Local energies of the spin-1 XXZ chain with single-ion anisotropy and a field along z

Each site n ∈ ℤ has a spin Sₙ of length 1 (ħ = 1), and

H = Σₙ [SˣₙSˣₙ₊₁ + SʸₙSʸₙ₊₁ + 3 SᶻₙSᶻₙ₊₁ − 0.5 (Sᶻₙ)² − Sᶻₙ].

Bound the ground-state energy per site, e, by Barta's inequality with Jastrow functions.

Bounds are rounded outwards (lower ones down, upper ones and ⟨H⟩ up). Gaps come from the printed bounds.

Turning S₁, S₃, … by π about z leaves no positive off-diagonal element. The ground state is then nonnegative, so for any ψ > 0, e is an average of the local energy Hψ/ψ per site over configurations, and at least its minimum. For spins of length s and z component m, put ψ = φ Π √binomial(2s, s + m). A step from m to m ± 1 then contributes s ∓ m in place of a square root. In patterns, +, 0 and − are m = 1, 0 and −1.

For φ = 1 the local energy is 1.5 on the repeated pattern +, −1 on 0, 3.5 on −, −1.75 on +0, −5.5 on +−, −19/6 on ++− and −3.625 on +0+−, and a search of all patterns finds nothing lower than −5.5.

For φ = Πₙ u^((Sᶻₙ)²), lowering Sᶻₙ and raising Sᶻₙ₊₁ multiplies φ by u^(−2Sᶻₙ + 2Sᶻₙ₊₁ + 2) (with the values before the move).

pattern | local energy | at u = 2
+ | 1.5 | 1.5000
0 | −u² | −4.0000
− | 3.5 | 3.5000
+0 | −1.75 | −1.7500
+− | −3.5 − 2u⁻² | −4.0000
+0+− | −2.625 − u⁻² | −2.8750

Each piece of the local energy depends on at most two consecutive spins, so a configuration is a path through overlapping words, and the lowest is a cycle. The table shows a few, including the lowest from a search of them all, the pattern 0, so e ≥ −4. In units of 1/2, the pieces that depend on a word's last spin and on none later add up to 3 on ++, −2 on +0, −6 on +−, −5 on 0+, −8 on 00, −1 on 0−, −10 on −+, −2 on −0, 7 on −−. With V equal to 0 on +, 0 on 0, −2 on −, adding V(word without its first spin) − V(word without its last) brings each to −8 or more.

For φ = Πₙ u^(SᶻₙSᶻₙ₊₁), lowering Sᶻₙ and raising Sᶻₙ₊₁ multiplies φ by u^(−Sᶻₙ₋₁ + Sᶻₙ − Sᶻₙ₊₁ + Sᶻₙ₊₂ − 1).

pattern | local energy | at u = 2/5
+ | 1.5 | 1.5000
0 | −u⁻¹ | −2.5000
− | 3.5 | 3.5000
+0 | −0.75 − u | −1.1500
+− | −3.5 − 2u³ | −3.6280
++0−−0 | 2/3 − (2/3)u⁻² | −3.5000
+00−00 | −5/6 − (1/6)(u⁻³ + u) | −3.5042

With words of four spins, the search finds no cycle below the pattern +−, so e ≥ −3.628.

For φ = Πₙ u^((Sᶻₙ)²) v^(SᶻₙSᶻₙ₊₁) w^(SᶻₙSᶻₙ₊₂) t^(SᶻₙSᶻₙ₊₃), lowering Sᶻₙ and raising Sᶻₙ₊₁ multiplies φ by u^(−2Sᶻₙ + 2Sᶻₙ₊₁ + 2) v^(−Sᶻₙ₋₁ + Sᶻₙ − Sᶻₙ₊₁ + Sᶻₙ₊₂ − 1) w^(−Sᶻₙ₋₂ + Sᶻₙ₋₁ − Sᶻₙ₊₂ + Sᶻₙ₊₃) t^(−Sᶻₙ₋₃ + Sᶻₙ₋₂ − Sᶻₙ₊₃ + Sᶻₙ₊₄).

pattern | local energy | at u = 10/13, v = 5/16, w = 5/6, t = 11/13
+ | 1.5 | 1.5000
0 | −u²v⁻¹ | −1.8935
− | 3.5 | 3.5000
+0 | −0.75 − vw⁻²t² | −1.0722
+− | −3.5 − 2u⁻²v³w⁻⁴t⁴ | −3.60965
++0−−0 | 2/3 − (2/3)v⁻²wt² | −3.4064
++−+−− | −1.5 − (1/3)(u⁻²v⁻¹w⁴t⁻⁴ + u⁻²v³t⁻⁴) − (2/3)u⁻²v | −3.5815

With words of eight spins, the search finds no cycle below the pattern +−, so e ≥ −3.6097.

A matrix-product state of bond dimension 16 gives e ≤ −3.6012. Each row below optimizes one factor for every product of z components of its type, but for the conserved total, whose factor affects only ⟨H⟩ and is tuned for that. The factors printed above were simplified, so a row of the same type can do better. A gap is the distance to −3.6012 as a fraction of that bound's depth below the infinite-temperature energy of −1/3.

products | factors | e ≥ | gap | some lowest patterns | ⟨H⟩ in ψ | time without ⟨H⟩
one site | 1 | −4 | 12% | 0, +− | −1.111 | 0.01 s
pairs, distance ≤ 1 | 2 | −3.623 | 0.67% | +−, ++0−−0, +00−00 | −3.122 | 0.01 s
pairs, distance ≤ 2 | 3 | −3.615 | 0.42% | +−, +00−, +−00 | −2.830 | 0.03 s
pairs, distance ≤ 3 | 4 | −3.6096 | 0.26% | +−, ++0−−0, ++−+−− | −3.284 | 0.1 s
pairs, distance ≤ 4 | 5 | −3.6087 | 0.23% | +−, ++−+−−, +00−+− | not computed | 0.5 s
degree ≤ 4, distance ≤ 2 | 13 | −3.6096 | 0.26% | 0, +−, ++−− | −3.020 | 0.05 s
degree ≤ 4, distance ≤ 3 | 26 | −3.6025 | 0.040% | +−, +00−, +−00 | −3.497 | 2 s

So local energies and that state give −3.6025 ≤ e ≤ −3.6012. The lower bound comes from the optimized factors of the row “degree ≤ 4, distance ≤ 3”, by a separate certificate that is not printed. For comparison, locally translation-invariant density matrices on five spins give e ≥ −3.6024 (0.4 s). Altogether, with those density matrices, −3.6024 ≤ e ≤ −3.6012.